From DQG towards DQG+T1+T2, one inequality at a time: H₂PCHS with P–H3 at 1.7 Å, (6e, 6o)

The model geometry is C1, with these bond lengths in Å: C–S 1.62; C–P 1.82; C–H1 1.10; P–H2 1.42; P–H3 1.42. Angles: S–C–P 126°, H1–C–P 113°, H2–P–C 98°, H3–P–C 98°. Dihedrals: S–C–P–H2 37°, H3–P–C–S 135°, H1–C–P–H2 −150°. From there P–H3 is set to 1.7 Å, the pieces moving rigidly. H is the Coulomb Hamiltonian of 6 electrons in the 6 natural orbitals of a singlet CASSCF/cc-pVDZ solution, with 17 inner orbitals kept full. This finite model is defined by its integrals in double precision, and its lower bounds say nothing about the continuum.

Orbitals (main atomic weights):
1: σ(C–P); P 3p 42%, C 2p 37%
2: σ(P–H3); H3 1s 48%, P 3p 46%
3: π(C–S); S 3p 58%, C 2p 39%
4: π*(C–S); C 2p 52%, S 3p 41%
5: σ*(P–H3); H3 1s 45%, P 3p 44%
6: σ*(C–P); P 3p 45%, C 2p 24%

The determinant Φ with occupations |222000⟩ lies at −777.8202 hartree. E is H's lowest singlet eigenvalue, in millihartree (mEh) from there, and −E will be called the correlation energy. Starting from the DQG lower bound, how much does each short violated inequality of type T1 or T2 buy?

Energy bounds are rounded outwards (lower ones down, upper ones up). The gaps and percentages that follow come from the printed numbers.

⟨H⟩ is linear in the one- and two-electron density matrices (the moments), so its minimum under conditions that every state obeys is a lower bound, here certified in interval arithmetic. The minimizing moments are called the optimum. With annihilators a, occupations n = a†a and their total N, ⟨B†B⟩ ≥ 0 for any linear combination B of monomials aa (D), a†a† (Q) or a†a (G). For aaa (T1) or a†aa (T2), the three-electron terms cancel in ⟨B†B + BB†⟩ ≥ 0. The moments are spin-invariant, and obey the sum rules ⟨X(N − 6)⟩ = ⟨XS_z⟩ = 0 for X = 1 or a†a.

Full CI (175 singlet functions) gives a state Ψ with the leading weights |222000⟩ 0.917, |220200⟩ 0.044, |202020⟩ 0.017, |022002⟩ 0.0071, |202110⟩ 0.0031, |121101⟩ 0.0030 and occupations 1.978, 1.953, 1.900, 0.103, 0.045, 0.022. Ψ proves E ≤ −69.5074 and is numerically exact, so a lower bound's gap to that is its own slack. DQG gives E ≥ −73.86, a gap of 6.3% of the correlation energy, and DQG+T1+T2 gives E ≥ −69.5999 (0.13%, in 1.0 s). Each step below finds a few monomials that expose a violation in the last optimum, imposes the condition on all their combinations (a small block of its matrix), and minimizes again. Progress is given as a share of the way from DQG to DQG+T1+T2. Moments are uncertified, and those of the DQG optimum include the occupations 1.973, 1.952, 1.894, 0.108, 0.047, 0.027.

Step 1. The optimum violates T1 on orbitals 1 [σ(C–P)], 3 [π(C–S)], 4 [π*(C–S)] and 6 [σ*(C–P)]. Take B₁ = a₆↓a₆↑a₃↑ and B₂ = a₆↑a₄↓a₁↑ (braces are anticommutators).
rounded mean of | Ψ | DQG
{B₁†, B₁} = n₃↑n₆↑n₆↓ + (1−n₃↑)(1−n₆↑)(1−n₆↓) = 1 − n₃↑ − n₆↑ − n₆↓ + n₃↑n₆↑ + n₃↑n₆↓ + n₆↑n₆↓ | 0.0555 | 0.0569
{B₂†, B₂} = n₁↑n₄↓n₆↑ + (1−n₁↑)(1−n₄↓)(1−n₆↑) | 0.0012 | −0.0003
{B₁†, B₂} = −[n₆↑ + (1−n₆↑)]a†₃↑a†₆↓a₄↓a₁↑ = −a†₃↑a†₆↓a₄↓a₁↑ | 0.0057 | 0.0090
The last column's −0.0003 for B₂ is already impossible, and the cross term makes it worse. For B = B₁ − 4B₂, ⟨B†B + BB†⟩ = 0.0569 − 16×0.0003 − 8×0.0090 = −0.0199, against 0.0291 in Ψ. Then E ≥ −73.78, up by 0.08, and 1.9% of the way.

Step 2. The optimum violates T2 on orbitals 1 [σ(C–P)], 4 [π*(C–S)] and 6 [σ*(C–P)]. Take B₁ = a†₁↓a₆↑a₄↑ and B₂ = a†₄↓a₆↑a₁↑.
rounded mean of | Ψ | after step 1
{B₁†, B₁} = (1−n₁↓)n₄↑n₆↑ + n₁↓(1−n₄↑)(1−n₆↑) = n₁↓ − n₁↓n₄↑ − n₁↓n₆↑ + n₄↑n₆↑ | 0.9381 | 0.9385
{B₂†, B₂} = n₁↑(1−n₄↓)n₆↑ + (1−n₁↑)n₄↓(1−n₆↑) | 0.0008 | −0.0002
{B₁†, B₂} = −[n₆↑ + (1−n₆↑)]a†₄↑a†₄↓a₁↓a₁↑ = −a†₄↑a†₄↓a₁↓a₁↑ | 0.0184 | 0.0340
The last column's −0.0002 for B₂ is already impossible, and the cross term makes it worse. For B = B₁ − 17B₂, ⟨B†B + BB†⟩ = 0.9385 − 289×0.0002 − 34×0.0340 = −0.2753, against 0.5437 in Ψ. Then E ≥ −73.56, up by 0.22, and 7.0% of the way.

Step 3. The optimum violates T2 on orbitals 1 [σ(C–P)], 2 [σ(P–H3)] and 6 [σ*(C–P)]. Take B₁ = a†₂↓a₆↑a₁↑ and B₂ = a†₂↓a₆↑a₂↑.
rounded mean of | Ψ | after step 2
{B₁†, B₁} = n₁↑(1−n₂↓)n₆↑ + (1−n₁↑)n₂↓(1−n₆↑) = n₂↓ − n₁↑n₂↓ + n₁↑n₆↑ − n₂↓n₆↑ | 0.0011 | 0.0012
{B₂†, B₂} = n₂↑(1−n₂↓)n₆↑ + (1−n₂↑)n₂↓(1−n₆↑) | 0.0021 | 0.0012
{B₁†, B₂} = [(1−n₂↓)n₆↑ − n₂↓(1−n₆↑)]a†₁↑a₂↑ = −(n₂↓ − n₆↑)a†₁↑a₂↑ | 0.0004 | 0.0024
In the last column the cross term's size exceeds the Cauchy–Schwarz limit √(0.0012×0.0012) = 0.0012. For B = B₁ − B₂, ⟨B†B + BB†⟩ = 0.0012 + 0.0012 − 2×0.0024 = −0.0024, against 0.0024 in Ψ. Then E ≥ −73.54, up by 0.02, and 7.5% of the way.

Step 4. The optimum violates T1 on orbitals 1 [σ(C–P)], 2 [σ(P–H3)], 5 [σ*(P–H3)] and 6 [σ*(C–P)]. Take B₁ = a₅↑a₁↓a₁↑ and B₂ = a₆↑a₂↓a₁↑.
rounded mean of | Ψ | after step 3
{B₁†, B₁} = n₁↑n₁↓n₅↑ + (1−n₁↑)(1−n₁↓)(1−n₅↑) = 1 − n₁↑ − n₁↓ − n₅↑ + n₁↑n₁↓ + n₁↑n₅↑ + n₁↓n₅↑ | 0.0296 | 0.0258
{B₂†, B₂} = n₁↑n₂↓n₆↑ + (1−n₁↑)(1−n₂↓)(1−n₆↑) | 0.0010 | 0.0001
{B₁†, B₂} = [n₁↑ + (1−n₁↑)]a†₁↓a†₅↑a₆↑a₂↓ = a†₁↓a†₅↑a₆↑a₂↓ | 0.0022 | 0.0051
In the last column the cross term's size exceeds the Cauchy–Schwarz limit √(0.0258×0.0001) = 0.0016. For B = B₁ − 4B₂, ⟨B†B + BB†⟩ = 0.0258 + 16×0.0001 − 8×0.0051 = −0.0134, against 0.0280 in Ψ. Then E ≥ −73.51, up by 0.03, and 8.2% of the way.

Step 5. The optimum violates T1 on orbitals 2 [σ(P–H3)], 3 [π(C–S)] and 4 [π*(C–S)]. Take B₁ = a₄↑a₃↓a₃↑ and B₂ = a₄↓a₃↑a₂↑.
rounded mean of | Ψ | after step 4
{B₁†, B₁} = n₃↑n₃↓n₄↑ + (1−n₃↑)(1−n₃↓)(1−n₄↑) = 1 − n₃↑ − n₃↓ − n₄↑ + n₃↑n₃↓ + n₃↑n₄↑ + n₃↓n₄↑ | 0.0033 | 0.0019
{B₂†, B₂} = n₂↑n₃↑n₄↓ + (1−n₂↑)(1−n₃↑)(1−n₄↓) | 0.0021 | 0.0007
{B₁†, B₂} = −[n₃↑ + (1−n₃↑)]a†₃↓a†₄↑a₄↓a₂↑ = −a†₃↓a†₄↑a₄↓a₂↑ | 0.0011 | 0.0022
In the last column the cross term's size exceeds the Cauchy–Schwarz limit √(0.0019×0.0007) = 0.0012. For B = B₁ − B₂, ⟨B†B + BB†⟩ = 0.0019 + 0.0007 − 2×0.0022 = −0.0018, against 0.0032 in Ψ. Then E ≥ −73.48, up by 0.03, and 8.9% of the way.

Step 6. The optimum violates T1 on orbitals 1 [σ(C–P)], 2 [σ(P–H3)], 5 [σ*(P–H3)] and 6 [σ*(C–P)]. Take B₁ = a₆↓a₆↑a₂↑ and B₂ = a₆↑a₅↓a₁↑.
rounded mean of | Ψ | after step 5
{B₁†, B₁} = n₂↑n₆↑n₆↓ + (1−n₂↑)(1−n₆↑)(1−n₆↓) = 1 − n₂↑ − n₆↑ − n₆↓ + n₂↑n₆↑ + n₂↑n₆↓ + n₆↑n₆↓ | 0.0302 | 0.0268
{B₂†, B₂} = n₁↑n₅↓n₆↑ + (1−n₁↑)(1−n₅↓)(1−n₆↑) | 0.0011 | 0.0002
{B₁†, B₂} = −[n₆↑ + (1−n₆↑)]a†₂↑a†₆↓a₅↓a₁↑ = −a†₂↑a†₆↓a₅↓a₁↑ | −0.0022 | −0.0049
In the last column the cross term's size exceeds the Cauchy–Schwarz limit √(0.0268×0.0002) = 0.0023. For B = B₁ + 4B₂, ⟨B†B + BB†⟩ = 0.0268 + 16×0.0002 − 8×0.0049 = −0.0092, against 0.0302 in Ψ. Then E ≥ −73.45, up by 0.03, and 9.6% of the way.

Step 7. The optimum violates T1 on orbitals 1 [σ(C–P)], 2 [σ(P–H3)], 3 [π(C–S)], 4 [π*(C–S)], 5 [σ*(P–H3)] and 6 [σ*(C–P)]. Take B₁ = a₅↑a₃↑a₁↑, B₂ = a₆↑a₃↑a₂↑ and B₃ = a₄↑a₃↑a₁↑.
rounded mean of | Ψ | after step 6
{B₁†, B₁} = n₁↑n₃↑n₅↑ + (1−n₁↑)(1−n₃↑)(1−n₅↑) = 1 − n₁↑ − n₃↑ − n₅↑ + n₁↑n₃↑ + n₁↑n₅↑ + n₃↑n₅↑ | 0.0199 | 0.0172
{B₂†, B₂} = n₂↑n₃↑n₆↑ + (1−n₂↑)(1−n₃↑)(1−n₆↑) | 0.0099 | 0.0104
{B₃†, B₃} = n₁↑n₃↑n₄↑ + (1−n₁↑)(1−n₃↑)(1−n₄↑) | 0.0025 | 0.0018
{B₁†, B₂} = [n₃↑ + (1−n₃↑)]a†₁↑a†₅↑a₆↑a₂↑ = a†₁↑a†₅↑a₆↑a₂↑ | 0.0023 | 0.0040
{B₁†, B₃} = [n₁↑n₃↑ − (1−n₁↑)(1−n₃↑)]a†₅↑a₄↑ = −(1 − n₁↑ − n₃↑)a†₅↑a₄↑ | 0.0061 | 0.0059
{B₂†, B₃} = [n₃↑ + (1−n₃↑)]a†₂↑a†₆↑a₄↑a₁↑ = a†₂↑a†₆↑a₄↑a₁↑ | −0.0013 | −0.0022
For B = B₁ − B₂ − 2B₃, the last column gives ⟨B†B + BB†⟩ = 0.0172 + 0.0104 + 4×0.0018 − 2×0.0040 − 4×0.0059 − 4×0.0022 = −0.0056, against 0.0056 in Ψ. Then E ≥ −73.38, up by 0.07, and 11% of the way.

Step 8. The optimum violates T1 on orbitals 1 [σ(C–P)], 2 [σ(P–H3)], 3 [π(C–S)], 4 [π*(C–S)] and 6 [σ*(C–P)]. Take B₁ = a₆↓a₆↑a₃↑, B₂ = a₆↑a₄↓a₂↑ and B₃ = a₆↑a₄↓a₁↑.
rounded mean of | Ψ | after step 7
{B₁†, B₁} = n₃↑n₆↑n₆↓ + (1−n₃↑)(1−n₆↑)(1−n₆↓) = 1 − n₃↑ − n₆↑ − n₆↓ + n₃↑n₆↑ + n₃↑n₆↓ + n₆↑n₆↓ | 0.0555 | 0.0541
{B₂†, B₂} = n₂↑n₄↓n₆↑ + (1−n₂↑)(1−n₄↓)(1−n₆↑) | 0.0217 | 0.0186
{B₃†, B₃} = n₁↑n₄↓n₆↑ + (1−n₁↑)(1−n₄↓)(1−n₆↑) | 0.0012 | 0.0012
{B₁†, B₂} = −[n₆↑ + (1−n₆↑)]a†₃↑a†₆↓a₄↓a₂↑ = −a†₃↑a†₆↓a₄↓a₂↑ | −0.0013 | −0.0028
{B₁†, B₃} = −[n₆↑ + (1−n₆↑)]a†₃↑a†₆↓a₄↓a₁↑ = −a†₃↑a†₆↓a₄↓a₁↑ | 0.0057 | 0.0082
{B₂†, B₃} = [n₄↓n₆↑ − (1−n₄↓)(1−n₆↑)]a†₂↑a₁↑ = −(1 − n₄↓ − n₆↑)a†₂↑a₁↑ | 0.0021 | 0.0046
For B = B₁ + B₂ − 4B₃, the last column gives ⟨B†B + BB†⟩ = 0.0541 + 0.0186 + 16×0.0012 − 2×0.0028 − 8×0.0082 − 8×0.0046 = −0.0161, against 0.0314 in Ψ. Then E ≥ −73.28, up by 0.10, and 14% of the way.

Some later steps, taken in the same way:
step | type | the block's lowest eigenvalue | E ≥ | of the way | gap over −E
10 | T1 | −0.0013 | −73.15 | 17% | 5.2%
15 | T2 | −0.00039 | −73.01 | 20% | 5.0%
20 | T1 | −0.00061 | −72.94 | 22% | 4.9%
30 | T2 | −0.00061 | −72.78 | 25% | 4.7%
40 | T1 | −0.00031 | −72.67 | 28% | 4.6%

At step 10, withdrawing the block of step 1, 2, 3, 4, 5, 6, 7 or 8 would cost under 0.01, 0.08, under 0.01, 0.07, under 0.01, 0.07, 0.08 or 0.18 mEh. After step 40, the whole matrices still have an eigenvalue of −0.0044 in T1 and −0.0071 in T2.